Rydberg blockade on a 17-site patch of the kagome lattice, at detuning Δ = 1.5

17 atoms sit on a triangular grid of spacing 1 (dots are empty):
 1   .   2   .   .
   3   4   5   6   .
 .   7   .   8   .
   9  10  11  12  13
 .   .  14   .  15
   .   .  16  17   .
A radius of 1.9 blockades 44 pairs. No such pair may be doubly excited. In units of half the Rabi frequency, H = −Σ σˣᵢ − Δk on the allowed configurations, where k counts excited atoms and Δ = 1.5. Bound the lowest energy E₀.

Bounds, including those on Hψ/ψ, ⟨k⟩ and the cliques' levels, are rounded outwards (lower ones down, upper ones up). Widths come from the printed bounds.

Keeping the blockade only inside the cliques {1,3,4}, {2,5,6}, {7,9}, {8,12,13}, {10,11,14}, {15,16,17} enlarges the space, which can only lower the energy. Each clique is then a superatom whose drive grows as √size, with lowest level −(1.5 + √(2.25 + 4×3))/2 > −2.638 and −(1.5 + √(2.25 + 4×2))/2 > −2.351, so E₀ ≥ −5×2.638 − 2.351 = −15.541.

Off-diagonal elements are ≤ 0, so E₀ ≥ min Hψ/ψ for any ψ > 0 (Barta). The N(k) configurations with k excitations leave at most F(k) atoms free to be excited. Take ψ = 0.91ᵏ. Then Hψ/ψ (last column) is lowest for an excited set that leaves the most free:
k | N | such a set | its free atoms | F | −k/0.91 − 1.5k − 0.91F ≥
0 | 1 | {} | {1…17} | 17 | −15.47
1 | 17 | {1} | {2,5…17} | 14 | −15.34
2 | 92 | {1,2} | {7…17} | 11 | −15.21
3 | 195 | {1,2,7} | {8,12…17} | 7 | −14.17
4 | 170 | {1,2,7,8} | {14,15,16,17} | 4 | −14.04
5 | 56 | {1,9,11,13,17} | {2,6} | 2 | −14.82
6 | 4 | {1,2,7,8,14,15} | {} | 0 | −15.6
So this ψ gives E₀ ≥ −15.60. From above, ψ = 1.2ᵏ weights the rows by N×1.44ᵏ ≈ 1, 24.5, 191, 582, 731, 347, 35.7. The unrounded weights give ⟨k⟩ ≥ 3.674, so E₀ ≤ −(1.5 + 2/1.2)⟨k⟩ ≤ −11.63.

Now let ψ be any function of k. Barta gives E₀ ≥ −14.52 if every ratio r(k) = ψ(k+1)/ψ(k) has F(k)r(k) ≤ 14.52 − 1.5k − k/r(k−1). Rounding each down:
  r(0) = 14.52/17 → 0.854
  r(1) = (14.52 − 1.5 − 1/0.854)/14 → 0.846
  r(2) = (14.52 − 3 − 2/0.846)/11 → 0.832
  r(3) = (14.52 − 4.5 − 3/0.832)/7 → 0.916
  r(4) = (14.52 − 6 − 4/0.916)/4 → 1.038
  r(5) = (14.52 − 7.5 − 5/1.038)/2 → 1.101
and finally 14.52 − 9 − 6/1.101 ≈ 0.070 ≥ 0. This is a tridiagonal eigenproblem with squared off-diagonals (k+1)F(k) = 17, 28, 33, 28, 20, 12. Rayleigh's upper bound replaces F(k) by its mean (k+1)N(k+1)/N(k), giving 17, 2²×92/17 ≈ 21.6, 3²×195/92 ≈ 19.1, 4²×170/195 ≈ 13.9, 5²×56/170 ≈ 8.24, 6²×4/56 ≈ 2.57.

Barta's and Rayleigh's bounds, each optimized separately, with parameters counted after symmetry and widths relative to the 3.653 that driving provably gains below −9:
  ψ(k), from the two tridiagonal eigenvalues (6 parameters): [−14.5110, −11.7626], 75%
  a factor per excited atom (17 parameters): [−15.0979, −12.6101], 68%
  × a function of k (22 parameters): [−13.8998, −12.6149], 35%
  × a factor per free atom (38 parameters, 0.1 s): [−13.0405, −12.6457], 11%
  × pair factors at distance 2 in the blockade graph (96 parameters, 0.7 s): [−12.7805, −12.6498], 3.6%
  eigenvector (all 535 configurations): [−12.6531, −12.6530]

Eigenvectors also give E₀ ≥ −11.594 at Δ = 1.25 and −13.798 at 1.75. By concavity in Δ, the ground state's ⟨k⟩ lies between 4(12.653 − 11.594) = 4.236 and 4(13.798 − 12.653) = 4.58.